A few dressed operators in place of all of T1 and T2: 10 electrons in 8 orbitals of the anion [CH2-]C=O with the three bonds at C2 each 16° out of plane

The anion C₂H₃O⁻ (SMILES [CH2-]C=O, with its heavy atoms numbered from the left), with the three bonds at C2 each 16° out of plane. Bond lengths in Å: C1–C2 1.35; C2–O 1.26; C1–H5 1.08; C2–H6 1.14. We keep 10 electrons in 8 atom-centred combinations of RHF/def2-SVP orbitals, and freeze the other 14. They are 1 = sp(C1→H5), 2 = s(H5), 3 = sp(C2→H6), 4 = s(H6), 5 = p(C2), 6 = p(O), 7 = p′(O), 8 = p(C1).

H = Σ h_pq E_pq + ½ Σ (pq|rs)(E_pq E_rs − δ_qr E_ps), where E_pq = a_p†a_q + b_p†b_q, and a and b annihilate up and down electrons. Our bounds are for this finite model, defined by these rounded integrals, with h_pq = h_qp, (pq|rs) = (qp|rs) = (rs|pq) and all others zero. Repulsion integrals under 5 were replaced by their mean field. All energies are in millihartree.
h11 = −3058, h22 = −2422, h33 = −3457, h44 = −2723, h55 = −3285, h66 = −3591, h77 = −3599, h88 = −2860, h12 = −400, h13 = −48, h14 = 20, h15 = 8, h16 = 4, h17 = 23, h18 = −31, h23 = 21, h24 = −35, h25 = −3, h26 = 1, h27 = −1, h28 = 3, h34 = −352, h35 = −71, h36 = −19, h37 = 100, h38 = −13, h45 = −77, h46 = 12, h47 = 1, h48 = −4, h56 = −124, h57 = 3, h58 = −76, h67 = −5, h68 = −22, h78 = −10
(11|11) = 813, (11|22) = 499, (11|33) = 311, (11|44) = 247, (11|55) = 315, (11|66) = 212, (11|77) = 214, (11|88) = 581, (22|22) = 787, (22|33) = 231, (22|44) = 218, (22|55) = 227, (22|66) = 161, (22|77) = 160, (22|88) = 368, (33|33) = 813, (33|44) = 477, (33|55) = 622, (33|66) = 350, (33|77) = 353, (33|88) = 313, (44|44) = 760, (44|55) = 369, (44|66) = 252, (44|77) = 255, (44|88) = 241, (55|55) = 639, (55|66) = 363, (55|77) = 353, (55|88) = 329, (66|66) = 772, (66|77) = 690, (66|88) = 226, (77|77) = 761, (77|88) = 226, (88|88) = 559
(12|12) = 15, (18|18) = 61, (28|28) = 6, (34|34) = 14, (35|35) = 63, (37|37) = 5, (45|45) = 6, (56|56) = 6, (58|58) = 7, (67|67) = 38
(11|13) = −7, (11|14) = 6, (11|17) = 8, (11|35) = 14, (11|37) = 5, (11|56) = −10, (11|58) = −16, (11|68) = 12, (22|12) = 21, (22|13) = −5, (22|24) = −6, (22|25) = 9, (22|35) = 7, (22|56) = −6, (33|12) = −5, (33|13) = −15, (33|15) = −8, (33|18) = 5, (33|23) = 6, (33|25) = −5, (33|35) = 8, (33|36) = −8, (33|37) = 21, (33|56) = −17, (33|58) = −22, (44|13) = −8, (44|18) = 9, (44|34) = 20, (44|35) = 21, (44|36) = −6, (44|37) = 9, (44|45) = 23, (44|47) = −10, (44|56) = −7, (44|58) = −6, (55|12) = −7, (55|13) = −5, (55|15) = −8, (55|18) = 5, (55|25) = −5, (55|34) = −13, (55|35) = 11, (55|37) = 8, (55|45) = −6, (55|56) = −11, (55|58) = −17, (66|12) = −5, (66|15) = −6, (66|18) = 5, (66|27) = −5, (66|34) = −8, (66|35) = 15, (66|47) = −7, (66|58) = −11, (66|68) = 11, (77|12) = −6, (77|15) = −6, (77|27) = −5, (77|34) = −8, (77|35) = 13, (77|47) = −7, (77|58) = −11, (77|68) = 10, (88|12) = −11, (88|18) = 6, (88|35) = 15, (88|56) = −9, (88|58) = −8, (88|68) = 11
(15|18) = −6, (18|35) = 5, (35|36) = −5, (35|38) = −6

Can we bound the energy E of the lowest singlet to within 0.4 with a few well-chosen sums of cubic operators? The variational 2-RDM (two-electron reduced density matrix) lower bound, or bootstrap, is a semidefinite program. Its unknowns are the one- and two-body moments (expectation values), and it minimizes ⟨H⟩ under conditions that the true state meets. The moments that it finds, the minimizer, need not be those of any state. They can be taken real, and averaged over spin rotations. We start with the sum rules ⟨N⟩ = 10, ⟨E_pq N⟩ = 10⟨E_pq⟩ and ⟨S²⟩ = 0, and with ⟨O†O⟩ ≥ 0 for every O that removes two electrons (the P condition), adds two (Q) or moves one (G). The three-index conditions T1 and T2 are large, so we impose them only on a few chosen operators, such as eigenvectors of their matrices at the current minimizer. Each can give a separate inequality, or a row of a small matrix, which covers their combinations too. At each step we try further conditions, shortlist them by their results, and from that list keep the cheapest that meets the target, or else the cheapest that gains at least nine tenths as much as the best.

For orbital 1, say, α1 = a1†a1, β1 = b1†b1, α1′ = 1 − α1, n1 = E11, q1 = n1 − 1, and S1 is its spin. A configuration lists the number of electrons in each orbital. The upper bound comes from a trial state, here the lowest singlet eigenvector, at −18249.411. Its main configurations, with their weights rounded down, are 11111221 12.0%, 11110222 7.5%, 11111122 6.5%, 20111221 4.9%, 11021221 4.2%, 11112121 4.1%. Numbers are computed in floating point unless they are called proved. Proved bounds are rounded outwards. Unproved energies and gains can be off by 1 in their last digit, as we round them so that they add up. Working uses the printed numbers, an expectation value given without working uses the unrounded moments, and a 0 may be a small number rounded.

Step 1. P, Q and G give −18254.538, which leaves a gap of 5.127. We show a few of the moments, rounded, in units of 10⁻⁴. We mostly pick ones that differ a lot from the trial state's, or that a test below depends on.
moment | meaning | trial state | minimizer
q1q8 | excess electrons in sp(C1→H5) times excess electrons in p(C1) | −95 | −136
S1·S8 | spin correlation of sp(C1→H5) and p(C1) | 126 | 185
S2·S8 | spin correlation of s(H5) and p(C1) | −136 | −189
S3·S5 | spin correlation of sp(C2→H6) and p(C2) | 119 | 186
S4·S5 | spin correlation of s(H6) and p(C2) | −139 | −203
E53² | a pair from sp(C2→H6) to p(C2) | −94 | −202
E81² | a pair from sp(C1→H5) to p(C1) | −90 | −197
Against the trial state, the minimizer changes the terms of H that move no electrons by −8.31. Among the others, it saves most on moving a pair from sp(C2→H6) to p(C2) (−0.68), then a pair from sp(C1→H5) to p(C1) (−0.65), then an electron from sp(C1→H5) to sp(C2→H6) (−0.53).

Erdahl's T1 condition is ⟨O†O + OO†⟩ ≥ 0 for any sum O of products of three annihilators. The three-body terms cancel. T2 is like T1, but for products of a creator followed by two annihilators.
We count one eigenvector for each spin multiplet, and mark the quartets with a star. T1's lowest eigenvalues are −41, −37, −33, −31, −26, −23, −21, −21*, −19*, −17, −16, −13, −12, −12. T2's lowest eigenvalues are −66, −62, −52, −48, −45, −44, −43, −42, −41, −39, −37, −36*, −36, −35. The lowest eigenvector of T2 begins 0.32 b8†b8b5 + 0.28 a5†b8a8 − 0.20 b8†b8b6 + 0.20 b3†b5b3 − 0.17 a6†b8a8. These terms carry 29% of its weight, and on their own give ⟨O†O + OO†⟩ = 1555, so the small terms are what makes it negative.

To find the numbered tests, we scan thousands of simple three-index inequalities at the minimizer, and pick a few that it breaks, favouring short ones with a large estimated gain.

(1) This tests the amplitude for moving an electron from p′(O) to sp(C1→H5) with the T1 operators u = a1a2a8, v = a1a2a6 and w = a2a7a8, writing (u,v) for ⟨u†v + vu†⟩.
(u,u) = ⟨α1α2α8 + α1′α2′α8′⟩ = ⟨1 − α1 − α2 − α8 + α1α2 + α1α8 + α2α8⟩ = 11
(v,v) = ⟨α1α2α6 + α1′α2′α6′⟩ = ⟨α6′ + α1α2 − α1α6′ − α2α6′⟩ = 43
(w,w) = ⟨α2α7α8 + α2′α7′α8′⟩ = ⟨α7′ − α2α7′ + α2α8 − α7′α8⟩ = 3307
(u,v) = ⟨−a8†a6 + a8†a6α1 + a8†a6α2⟩ = 7
(u,w) = ⟨a1†a7 − a1†a7α2 − a1†a7α8⟩ = 231
(v,w) = ⟨−a7†a8†a6a1⟩ = −106
For O = 12u − 3v − w, (O,O) = 144(11) + 9(43) + 3307 − 72(7) − 24(231) + 6(−106) = −1406, which is impossible. The trial state gives 625.

T2′ extends T2 by letting each of its two squares add its own single annihilators, on any of the same orbitals, to O. Three sets in braces give the orbitals for each of O's three factors. Eigenvectors halfway to the trial state are taken at the mean of its moments and the minimizer's.
A condition's cost is its number of Lagrange multipliers: one for an equation or inequality, and r(r + 1)/2 for each spin block with r rows, which makes 6304 for P, Q and G. Its gain is the rise in the bound when we add it and solve again.
To search for good orbitals for a type of condition, we estimate the gains of many choices, solve with up to three of the most promising, and list the best. Other candidates may just take the orbitals of a numbered test. In all we solve with 12 conditions, and list 11.
condition | cost | gain
lowest T2 eigenvector | 1 | 0.744
(1) with any coefficients | 6 | 0.163
12 lowest T1 eigenvectors as separate inequalities | 12 | 0.904
12 lowest T2 eigenvectors as separate inequalities | 12 | 1.103
12 lowest T1 eigenvectors as one matrix | 58 | 1.153
12 lowest T1 eigenvectors halfway to the trial state as one matrix | 58 | 1.530
12 lowest T2 eigenvectors halfway to the trial state as one matrix | 58 | 1.913
12 lowest T2 eigenvectors as one matrix | 67 | 1.407
24 lowest T1 eigenvectors as one matrix | 205 | 1.517
T2′ on the commutators [H, a_p] | 300 | 0.000
T2 on {2,5,6,8}†{1}{2,3,7} | 378 | 0.376
We keep the 12 lowest T2 eigenvectors halfway to the trial state as one matrix, and the gap falls to 3.214.

Step 2.
moment | meaning | trial state | minimizer
q1q8 | excess electrons in sp(C1→H5) times excess electrons in p(C1) | −95 | −134
S1·S8 | spin correlation of sp(C1→H5) and p(C1) | 126 | 173
S2·S8 | spin correlation of s(H5) and p(C1) | −136 | −185
E31 | an electron from sp(C1→H5) to sp(C2→H6) | 418 | 442
E81² | a pair from sp(C1→H5) to p(C1) | −90 | −184

T1's lowest eigenvalues are −28, −23, −18, −17, −15, −14, −14, −11, −11, −9.5, −9.4*, −8.4, −8.1, −7.0. T2's lowest eigenvalues are −37, −37, −35, −34, −34, −33, −31, −30, −29, −28, −28, −27, −26, −25.

(2) This tests the amplitude for moving an electron from p′(O) to sp(C1→H5) with the T1 operators u = a1a2a8, v = a1a2a3 and w = a2a7a8.
(u,u) = ⟨α1α2α8 + α1′α2′α8′⟩ = ⟨1 − α1 − α2 − α8 + α1α2 + α1α8 + α2α8⟩ = 14
(v,v) = ⟨α1α2α3 + α1′α2′α3′⟩ = ⟨1 − α1 − α2 − α3 + α1α2 + α1α3 + α2α3⟩ = 23
(w,w) = ⟨α2α7α8 + α2′α7′α8′⟩ = ⟨α7′ − α2α7′ + α2α8 − α7′α8⟩ = 3318
(u,v) = ⟨−a8†a3 + a8†a3α1 + a8†a3α2⟩ = −4
(u,w) = ⟨a1†a7 − a1†a7α2 − a1†a7α8⟩ = 226
(v,w) = ⟨−a1†a3†a8a7⟩ = −11
For O = 15u + 2v − w, (O,O) = 225(14) + 4(23) + 3318 + 60(−4) − 30(226) − 4(−11) = −416, which is impossible. The trial state gives 816. Mixing in 416/1232 ≈ 34% of the trial state would repair it, so alone it can close at most that much of the gap.

We solve with 11 conditions, and list 10.
condition | cost | gain
lowest T1 eigenvector | 1 | 0.117
(2) alone | 1 | 0.009
12 lowest T1 eigenvectors as separate inequalities | 12 | 0.305
12 lowest T2 eigenvectors as separate inequalities | 12 | 0.371
24 lowest T1 eigenvectors as separate inequalities | 24 | 0.312
12 lowest T1 eigenvectors as one matrix | 67 | 0.456
12 lowest T2 eigenvectors halfway to the trial state as one matrix | 67 | 0.892
12 lowest T2 eigenvectors as one matrix | 78 | 0.502
12 lowest T2 eigenvectors in one matrix with those kept | 256 | 0.673
T2 on {2,5,6,8}†{2}{1,7,8} | 378 | 0.072
We keep the 12 lowest T2 eigenvectors halfway to the trial state as one matrix, and the gap falls to 2.322.

Step 3. The unit is now 10⁻⁵.
moment | meaning | trial state | minimizer
q1q8 | excess electrons in sp(C1→H5) times excess electrons in p(C1) | −953 | −1326
S2·S4 | spin correlation of s(H5) and s(H6) | −70 | 160
S2·S8 | spin correlation of s(H5) and p(C1) | −1363 | −1780
S4·S5 | spin correlation of s(H6) and p(C2) | −1388 | −1858
E37 | an electron from p′(O) to sp(C2→H6) | −24067 | −24217

T1's lowest eigenvalues are −135, −123, −117, −94, −91, −81*, −76, −67, −64, −57, −52, −47, −46*, −42. T2's lowest eigenvalues are −221, −212, −184, −180, −173, −165, −163*, −156, −152, −148, −146, −139, −136, −135*. The lowest eigenvector of T2 begins 0.27 a8†b4a4 − 0.26 a5†b4a4 + 0.24 a5†b3a3 − 0.18 a8†b3a3 + 0.17 a6†b4a4. These terms carry 26% of its weight, and on their own give ⟨O†O + OO†⟩ = 1676.

(3) This tests the amplitude for moving an electron from p′(O) to sp(C1→H5) with the T1 operators u = a1a2a8, v = a1a2a5 and w = a2a7a8.
(u,u) = ⟨α1α2α8 + α1′α2′α8′⟩ = ⟨1 − α1 − α2 − α8 + α1α2 + α1α8 + α2α8⟩ = 143
(v,v) = ⟨α1α2α5 + α1′α2′α5′⟩ = ⟨1 − α1 − α2 − α5 + α1α2 + α1α5 + α2α5⟩ = 214
(w,w) = ⟨α2α7α8 + α2′α7′α8′⟩ = ⟨α7′ − α2α7′ + α2α8 − α7′α8⟩ = 33185
(u,v) = ⟨−a8†a5 + a8†a5α1 + a8†a5α2⟩ = 158
(u,w) = ⟨a1†a7 − a1†a7α2 − a1†a7α8⟩ = 2319
(v,w) = ⟨−a1†a5†a8a7⟩ = 1815
For O = 17u − 4v − w, (O,O) = 289(143) + 16(214) + 33185 − 136(158) − 34(2319) + 8(1815) = −7878, which is impossible. The trial state gives 9240.

We solve with 12 conditions, and list 11.
condition | cost | gain
(3) with any coefficients | 6 | 0.017
12 lowest T1 eigenvectors as separate inequalities | 12 | 0.184
12 lowest T2 eigenvectors as separate inequalities | 12 | 0.238
21 lowest T1 eigenvectors as separate inequalities | 21 | 0.205
12 lowest T1 eigenvectors halfway to the trial state as one matrix | 51 | 0.366
12 lowest T2 eigenvectors halfway to the trial state as one matrix | 58 | 0.471
12 lowest T1 eigenvectors as one matrix | 67 | 0.250
12 lowest T2 eigenvectors as one matrix | 67 | 0.301
T1 on {2}{1,7}{3,5,6,8} | 172 | 0.078
T2′ on the commutators [H, a_p] | 300 | 0.000
12 lowest T2 eigenvectors in one matrix with those kept | 538 | 0.606
We keep the 12 lowest T2 eigenvectors in one matrix with those kept, and the gap falls to 1.716.

Step 4. The unit is now 10⁻⁴.
moment | meaning | trial state | minimizer
S1·S8 | spin correlation of sp(C1→H5) and p(C1) | 126 | 153
S2·S6 | spin correlation of s(H5) and p(O) | 39 | 59
S2·S8 | spin correlation of s(H5) and p(C1) | −136 | −166
E37 | an electron from p′(O) to sp(C2→H6) | −2407 | −2424
E53 | an electron from sp(C2→H6) to p(C2) | −580 | −597
Against the trial state, the minimizer changes the terms of H that move no electrons by −2.72. Among the others, it saves most on moving an electron from p′(O) to sp(C2→H6) (−0.47), then an electron from sp(C2→H6) to p(C2) (−0.18), then an electron from p′(O) to sp(C1→H5) (−0.17).

T1's lowest eigenvalues are −6.1, −5.7, −5.1, −4.5, −3.7, −3.6*, −3.4, −2.9, −2.5, −2.4*, −2.0*, −1.8, −1.8, −1.6. T2's lowest eigenvalues are −8.9, −8.7, −8.5, −7.9, −7.8, −7.5, −7.2, −7.1, −6.9, −6.8, −6.7, −6.4*, −6.4, −6.3. The lowest eigenvector of T2 begins 0.20 b1†b2b1 + 0.18 a1†a2b1 + 0.18 b4†b2b1 − 0.15 a2†b1a1 + 0.15 b6†b8b6. These terms carry 15% of its weight, and on their own give ⟨O†O + OO†⟩ = 993.

We solve with 10 conditions, and list 9.
condition | cost | gain
lowest T2 eigenvector | 1 | 0.082
12 lowest T1 eigenvectors as separate inequalities | 12 | 0.141
12 lowest T2 eigenvectors as separate inequalities | 12 | 0.171
18 lowest T1 eigenvectors as separate inequalities | 18 | 0.141
12 lowest T1 eigenvectors as one matrix | 51 | 0.179
12 lowest T1 eigenvectors halfway to the trial state as one matrix | 51 | 0.232
12 lowest T2 eigenvectors as one matrix | 67 | 0.209
T1 on {1,2}{2,7}{5,6,8} | 276 | 0.034
12 lowest T2 eigenvectors in one matrix with those kept | 961 | 0.355
We keep the 12 lowest T2 eigenvectors in one matrix with those kept, and the gap falls to 1.361.

Step 5.
moment | meaning | trial state | minimizer
S2·S6 | spin correlation of s(H5) and p(O) | 39 | 47
S3·S6 | spin correlation of sp(C2→H6) and p(O) | −40 | −48
S4·S6 | spin correlation of s(H6) and p(O) | 37 | 44
E17 | an electron from p′(O) to sp(C1→H5) | −663 | −682
E37 | an electron from p′(O) to sp(C2→H6) | −2407 | −2423

T1's lowest eigenvalues are −3.2, −3.1, −2.9, −2.6, −2.2, −1.9, −1.4, −1.3, −1.3*, −1.0, −0.8, −0.7*, −0.6, −0.5. T2's lowest eigenvalues are −6.1, −5.5, −5.5, −5.3, −5.0, −4.9, −4.8, −4.6, −4.6, −4.4, −4.2, −4.1, −4.1, −4.0. The lowest eigenvector of T2 begins 0.24 a8†b8a8 + 0.21 a5†b8a8 − 0.18 a5†b8a5 − 0.18 b5†b8b5 − 0.18 a8†b5a5. These terms carry 20% of its weight, and on their own give ⟨O†O + OO†⟩ = 174.

condition | cost | gain
lowest T1 eigenvector | 1 | 0.026
12 lowest T1 eigenvectors as separate inequalities | 12 | 0.061
12 lowest T2 eigenvectors as separate inequalities | 12 | 0.128
17 lowest T1 eigenvectors as separate inequalities | 17 | 0.064
12 lowest T1 eigenvectors as one matrix | 58 | 0.105
12 lowest T2 eigenvectors as one matrix | 78 | 0.175
24 lowest T2 eigenvectors as one matrix | 237 | 0.221
12 lowest T2 eigenvectors in one matrix with those kept | 1555 | 0.297
We keep the 12 lowest T2 eigenvectors in one matrix with those kept, and the gap falls to 1.064.

Step 6.
moment | meaning | trial state | minimizer
S2·S4 | spin correlation of s(H5) and s(H6) | −7 | 1
S3·S8 | spin correlation of sp(C2→H6) and p(C1) | −125 | −141
S4·S8 | spin correlation of s(H6) and p(C1) | 55 | 73
E37 | an electron from p′(O) to sp(C2→H6) | −2407 | −2423
E54 | an electron from s(H6) to p(C2) | 605 | 612

T1's lowest eigenvalues are −2.8, −2.7, −2.2, −1.9, −1.9*, −1.7, −1.2, −1.1, −1.0*, −0.8, −0.5, −0.3*, −0.1. T2's lowest eigenvalues are −5.0, −4.7, −4.4, −4.2, −4.0, −3.9*, −3.8, −3.6, −3.5, −3.5, −3.4, −3.3, −3.3, −3.1. The lowest eigenvector of T2 begins 0.26 b7†b2b1 + 0.22 b6†b2b1 + 0.18 b1†b4b1 + 0.18 b3†b2b1 + 0.17 b2†b4b2. These terms carry 21% of its weight, and on their own give ⟨O†O + OO†⟩ = 313.

condition | cost | gain
12 lowest T1 eigenvectors as separate inequalities | 12 | 0.053
12 lowest T2 eigenvectors as separate inequalities | 12 | 0.082
13 lowest T1 eigenvectors as separate inequalities | 13 | 0.053
7 lowest T1 eigenvectors halfway to the trial state as one matrix | 22 | 0.089
24 lowest T2 eigenvectors as separate inequalities | 24 | 0.089
12 lowest T1 eigenvectors as one matrix | 51 | 0.076
12 lowest T2 eigenvectors as one matrix | 67 | 0.104
12 lowest T2 eigenvectors in one matrix with those kept | 2232 | 0.191
We keep the 12 lowest T2 eigenvectors in one matrix with those kept, and the gap falls to 0.873.

We stop here, at our limit of six steps.

These six additions cost 5411, and fall short of the target. Leaving out each addition in turn would lose 0.000, 0.000, 0.000, 0.000, 0.000 and 0.191. For comparison, P, Q and G would leave 1.881 with all of T1 at a cost of 15792, or 0.086 with all of T2′ at a cost of 164856.

For the conditions that we kept, the Lagrange multipliers write H as a constant plus terms with nonnegative expectation values (a sum-of-squares certificate, too long to print). Rounding them and the trial state, checking in exact arithmetic and rounding the result outwards proves −18250.285 ≤ E ≤ −18249.411.
Evaluating the certificate in the trial state shows where the remaining gap is, rounded so as to add up: 0.015 in P, 0.102 in Q, 0.247 in G, 0.012 in step 5's addition and 0.497 in step 6's addition. The other conditions have under 0.001 each.